Counting the bound states of the well 1/(1 + r⁸)

In the continuum in three dimensions, H = −∇² + V(r) (ħ = 1, mass ½), with V(r) = −200/(1 + r⁸). For E = 0, −70 and −130, limit the number N(ℓ) of levels below E with angular momentum ℓ, and the total Σ(2ℓ + 1)N(ℓ).

Limits and their constants are rounded outwards to the digits shown (lower ones down, upper ones up), before being turned into whole counts. The tables' limits and the percentages come from the printed numbers.

In t = ln r, N(ℓ) counts the levels of −d²/dt² − q below −λ², where λ = ℓ + ½ and q = r²(E − V). At E = 0, q = 200r²/(1 + r⁸), which peaks at r ≈ 0.87. As q ≤ 113.98 ≤ 11.5², only ℓ ≤ 10 can count (Hardy). Each nodal interval needs its own share of ∫q₊^p dt, where q₊ = max(q, 0) (Bargmann for p = 1, otherwise Glaser–Martin–Grosse–Thirring):
∫q₊ dt ≈ 111.07, times 1/2, gives N ≤ 55.54/λ
∫q₊² dt = 2500π ≈ 7854.0, times 3/16, gives N ≤ 1473/λ³
∫q₊⁴ dt = 200000000/3 ≈ 6.6667×10⁷, times 945/8192, gives N ≤ 7691000/λ⁷
∫√q₊ dt ≈ 17.812, times 2/π, gives N ≤ 11.34, as V is monotonic (Calogero–Cohn)
Solvable wells in t, with y ∝ r^b, give both limits. Morse's c + A(2y − y²) has ⌈(√A − √(λ² − c))/|b| − ½⌉ levels. Pöschl and Teller's c + Ay/(1 + y)² has ⌈(√(A + b²/4) − 2√(λ² − c))/b − ½⌉ levels. A negative count means none. Interval arithmetic proves:
(a) Aimed at ℓ = 7, y = (r/0.87)^(5/4) allows q ≥ −153.92 + 260(2y − y²), so N ≥ ⌈12.399 − 4√(λ² + 153.92)/5⌉.
(b) Aimed at ℓ = 0, y = (r/0.94)² allows q ≥ 86(2y − y²), so N ≥ ⌈4.136 − λ/2⌉.
(c) Aimed at ℓ = 7, y = (r/0.84)⁶ allows q ≤ 38.74 + 320y/(1 + y)², so N ≤ ⌈2.524 − √(λ² − 38.74)/3⌉ for λ² > 38.74.
(d) Aimed at ℓ = 0, y = (r/0.77)^(5/2) allows q ≤ 0.04 + 480y/(1 + y)², so N ≤ ⌈8.278 − 4√(λ² − 0.04)/5⌉.
The table has the three integral limits that depend on λ, which are to be rounded down, and the lettered ones, which are to be rounded up. Then come the range that all the limits prove, Calogero and Cohn's included, and the true N from a validated node count.
ℓ | p=1 | p=2 | p=4 | (a) | (b) | (c) | (d) | proved | N
0 | 111.1 | 11800 | 985000000 | 2.46 | 3.88 | none | 7.92 | 4–8 | 5
1 | 37.1 | 437 | 451000 | 2.40 | 3.38 | none | 7.09 | 4–8 | 5
2 | 22.3 | 94.3 | 12700 | 2.27 | 2.88 | none | 6.29 | 3–7 | 4
3 | 15.9 | 34.4 | 1200 | 2.08 | 2.38 | none | 5.49 | 3–6 | 4
4 | 12.4 | 16.2 | 206 | 1.84 | 1.88 | none | 4.69 | 2–5 | 3
5 | 10.1 | 8.86 | 50.6 | 1.54 | 1.38 | none | 3.89 | 2–4 | 2
6 | 8.55 | 5.37 | 15.7 | 1.19 | 0.88 | 1.90 | 3.09 | 2 | 2
7 | 7.41 | 3.50 | 5.77 | 0.80 | 0.38 | 1.13 | 2.29 | 1–2 | 1
8 | 6.54 | 2.40 | 2.40 | 0.36 | −0.12 | 0.60 | 1.48 | 1 | 1
9 | 5.85 | 1.72 | 1.11 | −0.11 | −0.62 | 0.14 | 0.68 | 0–1 | 1
10 | 5.29 | 1.28 | 0.55 | −0.61 | −1.12 | −0.29 | −0.12 | 0 | 0
The total, 194, is bracketed by 4 + 12 + 15 + 21 + 18 + 22 + 26 + 15 + 17 = 150 and 8 + 24 + 35 + 42 + 45 + 44 + 26 + 30 + 17 + 19 = 290. For ℓ ≤ 10, Bargmann alone allows 1166, and all the integrals 526. Numerically, as λ rises from ½, N drops at λ ≈ 1.854, 3.534, 5.352, 7.344 and 9.556. These have Σλ ≈ 27.640 and Σλ³ ≈ 1472.5, which are 50% and 99.97% of their Lieb–Thirring limits, 55.54 and 1473.

At E = −70, q = 200r²/(1 + r⁸) − 70r², which peaks at r ≈ 0.80 and vanishes at 1.08. As q ≤ 64.82 ≤ 8.5², only ℓ ≤ 7 can count. The integrals are about 52.901, 2178.8, 6073200 and 10.918, so N ≤ 26.46/λ, 408.6/λ³, 700600/λ⁷ and 6.96.
(a) Aimed at ℓ = 0, y = (r/0.8)^(5/2) allows q ≥ 61(2y − y²), so N ≥ ⌈2.624 − 2λ/5⌉.
(b) Aimed at ℓ = 5, y = (r/0.76)⁶ allows q ≤ 18.61 + 200y/(1 + y)², so N ≤ ⌈1.910 − √(λ² − 18.61)/3⌉ for λ² > 18.61.
(c) Aimed at ℓ = 0, y = (r/0.62)³ allows q ≤ 0.23 + 312y/(1 + y)², so N ≤ ⌈5.410 − 2√(λ² − 0.23)/3⌉.
ℓ | p=1 | p=2 | p=4 | (a) | (b) | (c) | proved | N
0 | 52.92 | 3270 | 89700000 | 2.42 | none | 5.32 | 3–6 | 3
1 | 17.7 | 122 | 41100 | 2.02 | none | 4.47 | 3–5 | 3
2 | 10.6 | 26.2 | 1150 | 1.62 | none | 3.78 | 2–4 | 2
3 | 7.56 | 9.54 | 109 | 1.22 | none | 3.10 | 2–4 | 2
4 | 5.88 | 4.49 | 18.8 | 0.82 | 1.49 | 2.43 | 1–2 | 1
5 | 4.82 | 2.46 | 4.61 | 0.42 | 0.78 | 1.76 | 1 | 1
6 | 4.08 | 1.49 | 1.43 | 0.02 | 0.29 | 1.09 | 1 | 1
7 | 3.53 | 0.97 | 0.53 | −0.38 | −0.13 | 0.43 | 0 | 0
The total, 69, is bracketed by 3 + 9 + 10 + 14 + 9 + 11 + 13 = 69 and 6 + 15 + 20 + 28 + 18 + 11 + 13 = 111.

At E = −130, q = 200r²/(1 + r⁸) − 130r², which peaks at r ≈ 0.73 and vanishes at 0.926. As q ≤ 29.35 ≤ 5.5², only ℓ ≤ 4 can count. The integrals are about 22.784, 420.74, 239080 and 7.0797, so N ≤ 11.40/λ, 78.89/λ³, 27580/λ⁷ and 4.51.
(a) Aimed at ℓ = 3, y = (r/0.71)^(5/2) allows q ≥ −4.27 + 32(2y − y²), so N ≥ ⌈1.762 − 2√(λ² + 4.27)/5⌉.
(b) Aimed at ℓ = 0, y = (r/0.68)^(5/2) allows q ≥ 24(2y − y²), so N ≥ ⌈1.459 − 2λ/5⌉.
(c) Aimed at ℓ = 3, y = (r/0.68)⁶ allows q ≤ 7.58 + 96y/(1 + y)², so N ≤ ⌈1.208 − √(λ² − 7.58)/3⌉ for λ² > 7.58.
(d) Aimed at ℓ = 0, y = (r/0.61)³ allows q ≤ 0.17 + 128y/(1 + y)², so N ≤ ⌈3.305 − 2√(λ² − 0.17)/3⌉.
ℓ | p=1 | p=2 | p=4 | (a) | (b) | (c) | (d) | proved | N
0 | 22.8 | 632 | 3540000 | 0.91 | 1.25 | none | 3.12 | 2–4 | 2
1 | 7.60 | 23.4 | 1620 | 0.74 | 0.85 | none | 2.35 | 1–3 | 2
2 | 4.56 | 5.05 | 45.2 | 0.46 | 0.45 | none | 1.67 | 1–2 | 1
3 | 3.26 | 1.84 | 4.29 | 0.13 | 0.05 | 0.49 | 0.99 | 1 | 1
4 | 2.54 | 0.87 | 0.74 | −0.22 | −0.35 | 0.03 | 0.32 | 0 | 0
The total, 20, is bracketed by 2 + 3 + 5 + 7 = 17 and 4 + 9 + 10 + 7 = 30.